Grand potential of free fermions on a two-dimensional net with coordination 5 and 7 at T = 1

The infinite net has sites A, B, C and D in each cell (r₁,r₂). The bonds are A–B, A–C(1,0), A–C(0,−1), A–D, A–D(0,−1), B–C, B–D, B–D(−1,0), B–D(0,−1), C–D, C–D(−1,0) and their translates, where a bare letter means cell 0. Spinless fermions hop with the one-particle matrix h, whose elements are −1 on every bond, with site energies −1 measured from the chemical potential. With Boltzmann's constant 1, bound W = −1/2 − T ln 2 − Ω, where Ω is the grand potential per site.

Bounds are rounded outwards (lower ones down, upper ones up), and the gaps between them come from the printed numbers.

Over h's eigenvalues ε, Ω = ⟨ε⟩/2 − T⟨ln 2cosh(ε/2T)⟩. So W is the mean of g(x) = ln cosh((1/2)√x) over the spectrum of x = h². As a sum of T ln(1 + x/ν²) over Matsubara frequencies ν, g has derivatives of alternating sign. The absolute entries of h map the site weights (3, 3, 3, 4) to (20, 21, 20, 25), at most 7 times as much, so x ≤ 49.

Summing the squares in a row of hᵏ gives the diagonal of h²ᵏ.
At A and C, h²: 6×1² = 6; h⁴: 6² + 3×4² + 2×3² + 3×2² + 10×1² = 124; h⁶: 24² + 23² + 22² + 21² + 2×17² + 12² + 11² + 10² + 2×8² + 4×7² + 2×6² + 2×5² + 3×4² + 3² + 4×2² + 16×1² = 3508.
At B, h²: 6×1² = 6; h⁴: 6² + 3×4² + 2×3² + 4×2² + 10×1² = 128; h⁶: 2×24² + 2×21² + 2×19² + 2×11² + 2×10² + 4×7² + 5×6² + 2×5² + 4×3² + 8×2² + 6×1² = 3698.
At D, h²: 8×1² = 8; h⁴: 8² + 5×4² + 2×3² + 4×2² + 8×1² = 186; h⁶: 34² + 24² + 2×23² + 2×22² + 2×19² + 4×11² + 6×7² + 6² + 2×5² + 2×4² + 6×3² + 6×2² + 10×1² = 5464.

For k = 0, 1, …, the moments mₖ = ⟨xᵏ⟩ begin 1, 13/2, 281/2, 8089/2, 261357/2, 9024373/2, 325332689/2, 12082641605/2. The means of (49 − x)xᵏ begin 85/2, 178, 2840, 67502, 1891060, 58430794.

A Gauss, Radau or Lobatto rule replaces the spectrum by a few weighted nodes with the same moments up to order K, fixing none, one or both ends of x's range as nodes. The others are the roots of a polynomial that is orthogonal under the weight which vanishes at those ends. The rule integrates a Hermite interpolant of g, whose remainder has one sign, so rules with a node at 0 give lower bounds and the others upper bounds.
K = 1: Lobatto gives (85/98) g(0) + (13/98) g(49), so W ≥ 0.372.
   Gauss gives g(13/2), so W ≤ 0.657.
K = 2: Radau gives (393/562) g(0) + (169/562) g(281/13), so W ≥ 0.493.
   Radau gives 0.9484 g(356/85) + (393/7618) g(49) ≈ 0.4283 + 0.1448, so W ≤ 0.574.
K = 3: Lobatto gives 0.6397 g(0) + 0.3376 g(1420/89) + 0.02272 g(49) ≈ 0 + 0.446 + 0.064, so W ≥ 0.510.
   Gauss, from the roots of 131x² − 4175x + 8732, gives 0.8447 g(2.250) + 0.1553 g(29.62) ≈ 0.218 + 0.316, so W ≤ 0.534.
K = 4: Radau, from the roots of 6549x² − 281158x + 2002349, gives 0.5468 g(0) + 0.3562 g(9.015) + 0.0969747 g(33.9168) ≈ 0 + 0.3051 + 0.2154, so W ≥ 0.5205.
   Radau, from the roots of 89016x² − 2363315x + 3949756, gives 0.80635 g(1.7923) + 0.1829 g(24.76) + 0.01075 g(49) ≈ 0.1686 + 0.3295 + 0.0302, so W ≤ 0.5283.
K = 5: Lobatto, from the roots of 987439x² − 36225750x + 203522599, gives 0.50196 g(0) + 0.36932 g(6.9256) + 0.12293 g(29.761) + 0.0057927 g(49) ≈ 0 + 0.2556 + 0.2506 + 0.0163, so W ≥ 0.5225.
   Gauss, from the roots of 2189913x³ − 121245402x² + 1537366813x − 1815008432, gives 0.74799 g(1.3134) + 0.190872 g(17.0573) + 0.0611389 g(36.9947) ≈ 0.11662 + 0.26490 + 0.14369, so W ≤ 0.5253.

Gaps are relative to the last row's midpoint, W ≈ 0.524, and some odd K are skipped.
K | W ≥ | W ≤ | gap/W
6 | 0.52385 | 0.52473 | 0.17%
7 | 0.52407 | 0.52440 | 0.063%
8 | 0.52420 | 0.52433 | 0.025%
10 | 0.524243 | 0.524258 | 0.0029%
12 | 0.5242480 | 0.5242501 | 0.00040%
14 | 0.52424881 | 0.52424909 | 5.3×10⁻⁵%
These rules and 20 exact moments took 0.2 s. The high-temperature series begins 13/16 − 281/384 + 8089/5760 − 1481023/430080 ≈ −1.959, with growing terms from the second on. Over a range of T, K = 8 gives:
T | W ≥ | W ≤
4 | 0.192883 | 0.192884
2 | 0.342579 | 0.342580
1 | 0.52420 | 0.52433
1/2 | 0.6853 | 0.6900
1/4 | 0.793 | 0.820

Now reverse the hopping's sign on the A–D(0,−1) bonds.
At A, h²: 6×1² = 6; h⁴: 6² + 4² + 3² + 3×2² + 11×1² = 84; h⁶: 21² + 17² + 16² + 15² + 10² + 9² + 8² + 6² + 2×5² + 4² + 4×3² + 8×2² + 18×1² = 1644.
At B, h²: 6×1² = 6; h⁴: 6² + 2×4² + 3² + 4×2² + 11×1² = 104; h⁶: 2×20² + 2×19² + 15² + 11² + 10² + 9² + 2×7² + 6² + 2×5² + 3×4² + 4×3² + 7×2² + 9×1² = 2354.
At C, h²: 6×1² = 6; h⁴: 6² + 2×4² + 3² + 4×2² + 11×1² = 104; h⁶: 22² + 20² + 19² + 2×17² + 2×9² + 8² + 3×6² + 5² + 2×4² + 5×3² + 5×2² + 17×1² = 2296.
At D, h²: 8×1² = 8; h⁴: 8² + 3×4² + 3² + 3×2² + 9×1² = 142; h⁶: 26² + 22² + 21² + 20² + 19² + 17² + 11² + 2×9² + 6² + 3×5² + 7×3² + 4×2² + 16×1² = 3140.
The moments become 1, 13/2, 217/2, 4717/2, 113133/2, 2860573/2, …, first differing at m₂. With the same K for both models, it takes K = 3 to prove that this lowers Ω, by W ≥ 0.543 against the old bound, W ≤ 0.534.